Which solvable potential comes closest to a Gaussian shell?

In the continuum in three dimensions, H = −∇² + V(r) (ħ = 1, mass ½), with V(r) = −2e^(−(r − 5)²). With n radial nodes, bound the levels (n = 0, ℓ = 0), (n = 0, ℓ = 1) and (n = 0, ℓ = 2) by pointwise comparison with solvable potentials. Errors, in brackets, are relative to the binding energy.

Bounds are rounded outwards (lower ones down, upper ones up). Errors and the gap come from the printed numbers.

Let U be V plus the centrifugal term. If U − W ≥ c everywhere, min–max puts each level above c plus W's level, and U − W ≤ c puts it below. Each c is proved in interval arithmetic, for rounded parameters. Only some of the forms tried are listed. On each side the last is the best, leaving aside any that barely improves on a simpler one. Errors are measured from the middle of the node count's interval.

For n = 0, ℓ = 0, U = −2e^(−(r − 5)²), and a validated node count gives −0.9546 < E < −0.9545.
- The Morse form, W = α²b²(e^(−2α(r − s)) − 2e^(−α(r − s))), has the level −α²(b − n − ½)² if b > n + ½, on the whole line, which only lowers it. With α = 0.15, s = 4.62 and b = 9.42: W = 1.996569[e^(−0.3(r − 4.62)) − 2e^(−0.15(r − 4.62))] and U − W ≥ −0.0097, tightest at r ≈ 0, 5.0 and ∞. Adding −(0.15·8.92)² ≈ −1.7902 gives E ≥ −1.800 (89%).
- The Kratzer form, W = s(s − 1)/r² − b/r, has the level −b²/(2n + 2s)². With s = 32 and b = 401: W = 992/r² − 401/r and U − W ≤ 38.5959, tightest at r ≈ 4.6 and 5.7. Adding −(401/64)² ≈ −39.2581 gives E ≤ −0.662 (31%).
- The pseudoharmonic form, W = s(s − 1)/r² + b²r², has the level b(4n + 2s + 1). With s = 14.6 and b = 0.573: W = 198.56/r² + 0.328329r² and U − W ≤ −18.0004, tightest at r ≈ 4.4 and 5.7. Adding 0.573·30.2 ≈ 17.3046 gives E ≤ −0.695 (27%).
The gap is 116%. This is how far the two best curves lie from U:
r | 3.1 | 4.2 | 5 | 5.8 | 6.9
probability inside r | 2% | 16% | 50% | 84% | 98%
Morse, below | 1.82 | 0.94 | 0.0001 | 0.90 | 1.78
pseudoharmonic, above | 5.87 | 0.10 | 0.15 | 0.002 | 1.86

For n = 0, ℓ = 1, U = −2e^(−(r − 5)²) + 2/r², and a validated node count gives −0.8664 < E < −0.8663.
- Morse, with α = 0.25, s = 4.54 and b = 5.56: W = 1.9321[e^(−0.5(r − 4.54)) − 2e^(−0.25(r − 4.54))] and U − W ≥ −0.0128, tightest at r ≈ 1.1, 5.0 and ∞. Adding −(0.25·5.06)² ≈ −1.60023 gives E ≥ −1.614 (86%).
- Pseudoharmonic, with s = 14.2 and b = 0.555: W = 187.44/r² + 0.308025r² and U − W ≤ −16.9289, tightest at r ≈ 4.4 and 5.8. Adding 0.555·29.4 ≈ 16.3170 gives E ≤ −0.611 (29%).

For n = 0, ℓ = 2, U = −2e^(−(r − 5)²) + 6/r², and a validated node count gives −0.6971 < E < −0.6970.
- Morse, with α = 0.3, s = 4.65 and b = 4.44: W = 1.774224[e^(−0.6(r − 4.65)) − 2e^(−0.3(r − 4.65))] and U − W ≥ −0.0085, tightest at r ≈ 1.4, 5.0 and ∞. Adding −(0.3·3.94)² ≈ −1.3971 gives E ≥ −1.406 (102%).
- Kratzer, with s = 31.5 and b = 387: W = 960.75/r² − 387/r and U − W ≤ 37.3059, tightest at r ≈ 4.6 and 5.8. Adding −(387/63)² ≈ −37.7347 gives E ≤ −0.428 (39%).
- Pseudoharmonic, with s = 14.9 and b = 0.577: W = 207.11/r² + 0.332929r² and U − W ≤ −18.2264, tightest at r ≈ 4.4 and 5.7. Adding 0.577·30.8 ≈ 17.7716 gives E ≤ −0.454 (35%).

By these comparisons, the step from (n = 0, ℓ = 0) up to (n = 0, ℓ = 1) is at most 1.2.